29 free fermions in a floor plan of eight rectangles

A · · ·
B C D ·
E F G H

The lettered columns are 1, 1, 1 and 2 wide, and the rows, from the top, 2, 1 and 3 high. Spinless fermions fill the lowest 29 levels λₙ of the continuum −∇² in their union, which has hard walls. Bound each level and the total energy. Which level is sin πx sin πy?

Bounds are rounded outwards (lower ones down, upper ones up). Gaps and percentages come from the printed bounds.

With area 20, the Li–Yau bound on the sum is 2π×29²/20 ≥ 264.2. Cutting the region into rectangles, and freeing each side that isn't entirely wall, lowers every level. A rectangle's levels are π² times the sum of (half-waves/length)² along x and y:

piece | size | hard on | levels/π²
A | 1×2 | left, right, top | 1 + (1/4)² = 17/16; 1 + (3/4)² = 25/16; too high: 1 + (5/4)² = 41/16
B | 1×1 | left | (1/2)² + 0 = 1/4; (1/2)² + 1 = 5/4; too high: (3/2)² + 0 = 9/4
CD | 2×1 | right, top | (1/4)² + (1/2)² = 5/16; (3/4)² + (1/2)² = 13/16; (5/4)² + (1/2)² = 29/16; too high: (1/4)² + (3/2)² = 37/16
EFGH | 5×3 | left, right, bottom | (1/5)² + (1/6)² = 61/900; (2/5)² + (1/6)² = 169/900; (1/5)² + (1/2)² = 29/100; (3/5)² + (1/6)² = 349/900; (2/5)² + (1/2)² = 41/100; (3/5)² + (1/2)² = 61/100; (4/5)² + (1/6)² = 601/900; (1/5)² + (5/6)² = 661/900; (2/5)² + (5/6)² = 769/900; (4/5)² + (1/2)² = 89/100; 1 + (1/6)² = 37/36; (3/5)² + (5/6)² = 949/900; 1 + (1/2)² = 5/4; (4/5)² + (5/6)² = 1201/900; (1/5)² + (7/6)² = 1261/900; (6/5)² + (1/6)² = 1321/900; (2/5)² + (7/6)² = 1369/900; (6/5)² + (1/2)² = 169/100; 1 + (5/6)² = 61/36; (3/5)² + (7/6)² = 1549/900; (7/5)² + (1/6)² = 1789/900; (4/5)² + (7/6)² = 1801/900; too high: (6/5)² + (5/6)² = 1921/900

Hard partitions raise every level:

piece | size | levels/π²
A | 1×2 | 1 + (1/2)² = 5/4; 1 + 1 = 2; too high: 1 + (3/2)² = 13/4
BCD | 3×1 | (1/3)² + 1 = 10/9; (2/3)² + 1 = 13/9; 1 + 1 = 2; too high: (4/3)² + 1 = 25/9
EFGH | 5×3 | (1/5)² + (1/3)² = 34/225; (2/5)² + (1/3)² = 61/225; (3/5)² + (1/3)² = 106/225; (1/5)² + (2/3)² = 109/225; (2/5)² + (2/3)² = 136/225; (4/5)² + (1/3)² = 169/225; (3/5)² + (2/3)² = 181/225; (1/5)² + 1 = 26/25; (4/5)² + (2/3)² = 244/225; 1 + (1/3)² = 10/9; (2/5)² + 1 = 29/25; (3/5)² + 1 = 34/25; 1 + (2/3)² = 13/9; (6/5)² + (1/3)² = 349/225; (4/5)² + 1 = 41/25; (1/5)² + (4/3)² = 409/225; (6/5)² + (2/3)² = 424/225; (2/5)² + (4/3)² = 436/225; 1 + 1 = 2; (7/5)² + (1/3)² = 466/225; (3/5)² + (4/3)² = 481/225; (7/5)² + (2/3)² = 541/225; (4/5)² + (4/3)² = 544/225; (6/5)² + 1 = 61/25; too high: (8/5)² + (1/3)² = 601/225

Crouzeix–Raviart levels μₙ on triangles of diameter at most h give 1/λₙ ≤ 1/μₙ + (0.1893h)² (Liu). This proves λ₃₅ ≥ 26.9, which lets the Lehmann–Goerisch method turn 34 piecewise polynomial Ritz functions into lower bounds. Level by level, there are four lower bounds and two upper ones:

n | ≥ cut | ≥ enclosing 5×6 box | ≥ Liu | ≥ Lehmann | ≤ Ritz | ≤ partitioned
1 | 0.66 | 0.66 | 1.22 | 1.22451 | 1.22452 | 1.50
2 | 1.85 | 1.49 | 2.38 | 2.38774 | 2.38775 | 2.68
3 | 2.46 | 1.85 | 3.36 | 3.38363 | 3.38365 | 4.65
4 | 2.86 | 2.67 | 4.31 | 4.33896 | 4.33897 | 4.79
5 | 3.08 | 2.86 | 5.13 | 5.15952 | 5.15953 | 5.97
6 | 3.82 | 3.82 | 6.39 | 6.43223 | 6.43224 | 7.42
7 | 4.04 | 4.04 | 6.50 | 6.55263 | 6.55264 | 7.94
8 | 6.02 | 4.64 | 7.35 | 7.40795 | 7.40796 | 10.27
9 | 6.59 | 4.78 | 8.50 | 8.58214 | 8.58216 | 10.71
10 | 7.24 | 5.96 | 9.89 | 9.99831 | 9.99834 | 10.97
11 | 8.01 | 6.02 | 10.36 | 10.46629 | 10.46632 | 10.97
12 | 8.43 | 6.59 | 10.67 | 10.77146 | 10.77148 | 11.45
13 | 8.78 | 7.24 | 10.85 | 10.94874 | 10.94876 | 12.34
14 | 10.14 | 7.41 | 11.61 | 11.72846 | 11.72848 | 13.43
15 | 10.40 | 7.93 | 12.41 | 12.55528 | 12.55531 | 14.26
16 | 10.48 | 8.43 | 13.20 | 13.36672 | 13.36677 | 14.26
17 | 12.33 | 8.78 | 14.61 | 14.79761 | 14.79766 | 15.31
18 | 12.33 | 10.14 | 14.94 | 15.15451 | 15.15460 | 16.19
19 | 13.17 | 10.26 | 15.05 | 15.25636 | 15.25646 | 17.95
20 | 13.82 | 10.40 | 15.93 | 16.13370 | 16.13391 | 18.60
21 | 14.48 | 10.70 | 16.99 | 17.25386 | 17.25407 | 19.13
22 | 15.01 | 10.96 | 17.68 | 17.95945 | 17.95976 | 19.74
23 | 15.42 | 11.44 | 18.19 | 18.47742 | 18.47782 | 19.74
24 | 16.67 | 12.33 | 19.43 | 19.73894 | 19.73932 | 19.74
25 | 16.72 | 13.17 | 19.52 | 19.84481 | 19.84556 | 20.45
26 | 16.98 | 13.42 | 19.77 | 20.10008 | 20.10076 | 21.10
27 | 17.88 | 13.82 | 20.68 | 21.04766 | 21.04864 | 23.74
28 | 19.61 | 14.25 | 21.98 | 22.41319 | 22.41489 | 23.87
29 | 19.75 | 14.48 | 22.38 | 22.78690 | 22.78960 | 24.09

Below, bracketing sums the cut and partitioned columns, and the finer Liu row and the last row sum theirs. The other rows are separate runs. Rows with a polynomial degree use Lehmann–Goerisch and Ritz, on meshes that are plain or graded towards the re-entrant corners. Liu's totals are compared with the last upper bound.

method | size | total ≥ | total ≤ | gap/upper | time
bracketing | 4 and 3 pieces | 299 | 404 | 26% | –
Liu, h = 0.50 | 672 edges | 302.7 | – | 17% | 0.1 s
Liu, h = 0.13 | 11040 edges | 361.2 | – | 1.4% | 3.2 s
degree 2 | 209 functions | no bound, as Ritz value 34 is 29.90 | 387.4 | – | 20 ms
degree 3 | 487 functions | 356 | 368 | 3.3% | 80 ms
degree 3, graded | 727 functions | 358.1 | 367.6 | 2.6% | 0.1 s
degree 5, graded | 2751 functions | 366.2690 | 366.2780 | 0.0025% | 0.4 s

The function sin πx sin πy vanishes on every grid line, so 2π² = 19.739… is an exact level. Only the enclosure of λ₂₄ contains it, so it is that level, and simple. It has 20 nodal domains, where Courant's theorem allows 24.